A quantum dot of 14 unit cubes in three layers

Layer 1:
· · · · A ·
· · · · · ·
B C D · · ·

Layer 2:
· · · E F G
· · · H I J
· · K L M ·

Layer 3:
· · · · · ·
· · · · · ·
· · · N · ·

Layers are stacked along z, with x to the right and y up the page. Bound the lowest eigenvalue λ of the continuum −∇² in the union of A to N, with ψ = 0 on its surface. Is the seven-point finite-difference eigenvalue a bound here?

Bounds are rounded outwards (lower ones down, upper ones up). Gaps come from the printed bounds.

Enlarging the dot lowers λ, so the enclosing 6×3×3 box gives λ ≥ π²(1/36 + 1/9 + 1/9) ≥ 2.467. The ball of the same volume 14, with a radius just under 1.4952, lies lower too (Faber–Krahn), so λ ≥ π²/1.4952² ≥ 4.414. Along a wall-to-wall chord of length ℓ, the kinetic energy is at least π²/ℓ² per unit probability. Summed over the axis-parallel chords through a point, 1/ℓ² is 1/9 + 1/9 + 1/4 = 17/36 in F and L; 1/9 + 1/9 + 1 = 11/9 in E, H, I and M; 1/9 + 1/4 + 1 = 49/36 in D, G, J and K; 1/9 + 1 + 1 = 19/9 in B and C; 1/4 + 1 + 1 = 9/4 in A and N. So λ ≥ 17π²/36 ≥ 4.660.

A plane section, which costs at least its own lowest level (certified separately), can replace two of the chords. Each cube then pays for its section and for the chord normal to it.

normal | sections and their lower bounds | a cheapest cube | λ ≥
x | AFIM, EHLN 9.35; DK, GJ 12.33; B, C 19.73 | E: 9.35 + π²/9 | 10.44
y | BCDKLMN 7.52; AEFG 8.10; HIJ 10.96 | L: 7.52 + π²/9 | 8.61
z | EFGHIJKLM 2.68; BCD 10.96; A, N 19.73 | F: 2.68 + π²/4 | 5.14

The inscribed 3×2×1 box EFGHIJ gives λ ≤ 49π²/36 ≤ 13.44. A better trial state mixes the normalized ground states of four boxes, each extended by zero: u₁ on EFGHIJ (3×2×1, level 13.44), u₂ on EFHILM (2×3×1, level 13.44), u₃ on AF (1×1×2, level 22.21) and u₄ on LN (1×1×2, level 22.21). Where they overlap, (∫uᵢuⱼ, ∫∇uᵢ·∇uⱼ) is (0.656, 7.92) for u₁u₂; (0.258, 1.56) for u₁u₃; (0.129, 0.779) for u₂u₃ and u₂u₄. These are rounded to the safe side, and ψ = 10u₁ + 9u₂ + 3u₃ + u₄ has ∫ψ² ≥ 333.848 and ∫|∇ψ|² ≤ 4230.028, so λ ≤ 12.68.

Hersch's method gives each shared face its own number p, and adds p∫ψ² over that face to the energy on one side and −p∫ψ² on the other, which changes nothing in total. Each cube then separates into intervals with these Robin coefficients at their ends (∞ at walls), and λ is at least the lowest cube's level. The table gives each interval's two coefficients and its ground state, with rounded constants and coordinates measured within the cube, and adds up the exact levels, each rounded down.

cube | x ends: ground state | y | z | level ≥
A | (∞, ∞): sin(πx) | (∞, ∞): sin(πy) | (∞, −2.9): sinh(2.88z) | 9.86 + 9.86 − 8.31 = 11.41
B | (∞, −2.9): sinh(2.88x) | (∞, ∞): sin(πy) | (∞, ∞): sin(πz) | −8.31 + 9.86 + 9.86 = 11.41
C | (2.9, −2.9): exp(2.9x) | (∞, ∞): sin(πy) | (∞, ∞): sin(πz) | −8.41 + 9.86 + 9.86 = 11.31
D | (2.9, ∞): sin(2.44(1−x)) | (∞, ∞): sin(πy) | (∞, −2.2): sinh(2.14z) | 5.96 + 9.86 − 4.58 = 11.24
E | (∞, −1.2): sinh(0.790x) | (−0.2, ∞): sin(1.43(1−y)) | (∞, ∞): sin(πz) | −0.63 + 2.05 + 9.86 = 11.28
F | (1.2, 1.3): cos(1.43x − 0.70) | (0.4, ∞): sin(1.79(1−y)) | (2.9, ∞): sin(2.44(1−z)) | 2.05 + 3.20 + 5.96 = 11.21
G | (−1.3, ∞): sinh(0.978(1−x)) | (0, ∞): cos(πy/2) | (∞, ∞): sin(πz) | −0.96 + 2.46 + 9.86 = 11.36
H | (∞, −0.3): sin(1.35x) | (−0.5, 0.2): cosh(0.666(1−y) + 0.31) | (∞, ∞): sin(πz) | 1.82 − 0.45 + 9.86 = 11.23
I | (0.3, 1.3): cos(1.12x − 0.26) | (0.9, −0.4): sin(0.346y + 0.37) | (∞, ∞): sin(πz) | 1.25 + 0.11 + 9.86 = 11.22
J | (−1.3, ∞): sinh(0.978(1−x)) | (∞, 0): sin(πy/2) | (∞, ∞): sin(πz) | −0.96 + 2.46 + 9.86 = 11.36
K | (∞, −2): sinh(1.92x) | (∞, ∞): sin(πy) | (2.2, ∞): sin(2.33(1−z)) | −3.67 + 9.86 + 5.41 = 11.60
L | (2, 0.6): cos(1.38x − 0.97) | (∞, 0.5): sin(1.84y) | (∞, 2.9): sin(2.44z) | 1.89 + 3.37 + 5.96 = 11.22
M | (−0.6, ∞): sin(1.05(1−x)) | (∞, −0.9): sin(0.542y) | (∞, ∞): sin(πz) | 1.10 + 0.29 + 9.86 = 11.25
N | (∞, ∞): sin(πx) | (∞, ∞): sin(πy) | (−2.9, ∞): sinh(2.88(1−z)) | 9.86 + 9.86 − 8.31 = 11.41

Hence λ ≥ 11.21, set by F, which beats the planes' 10.44. Subdividing tightens this. Each row below uses the optimal p on its grid for the lower bound, and Rayleigh–Ritz with piecewise triquadratic functions for the upper one. Graded parts grow as 1:3:5 from both ends.

parts per side | numbers p | functions | lower | upper | gap/upper | time
1 | 16 | 33 | 11.26 | 12.22 | 7.9% | 10 ms
2 equal | 232 | 531 | 11.48 | 12.07 | 4.9% | 40 ms
4 equal | 2272 | 5607 | 11.71 | 11.97 | 2.2% | 0.5 s
4 graded | 2272 | 5607 | 11.78 | 11.96 | 1.5% | 0.5 s
6 graded | 8136 | 20603 | 11.855 | 11.940 | 0.71% | 3.6 s

On a box, the seven-point Laplacian always underestimates λ. On this region it gives, in floating point:

spacing | inner points | eigenvalue | verdict
1/2 | 33 | 10.635 | too low
1/3 | 182 | 11.486 | too low
1/4 | 531 | 11.749 | too low
1/6 | 2165 | 11.903 | inside the enclosure
1/8 | 5607 | 11.941 | too high

It errs on both sides, so it is no bound of either kind.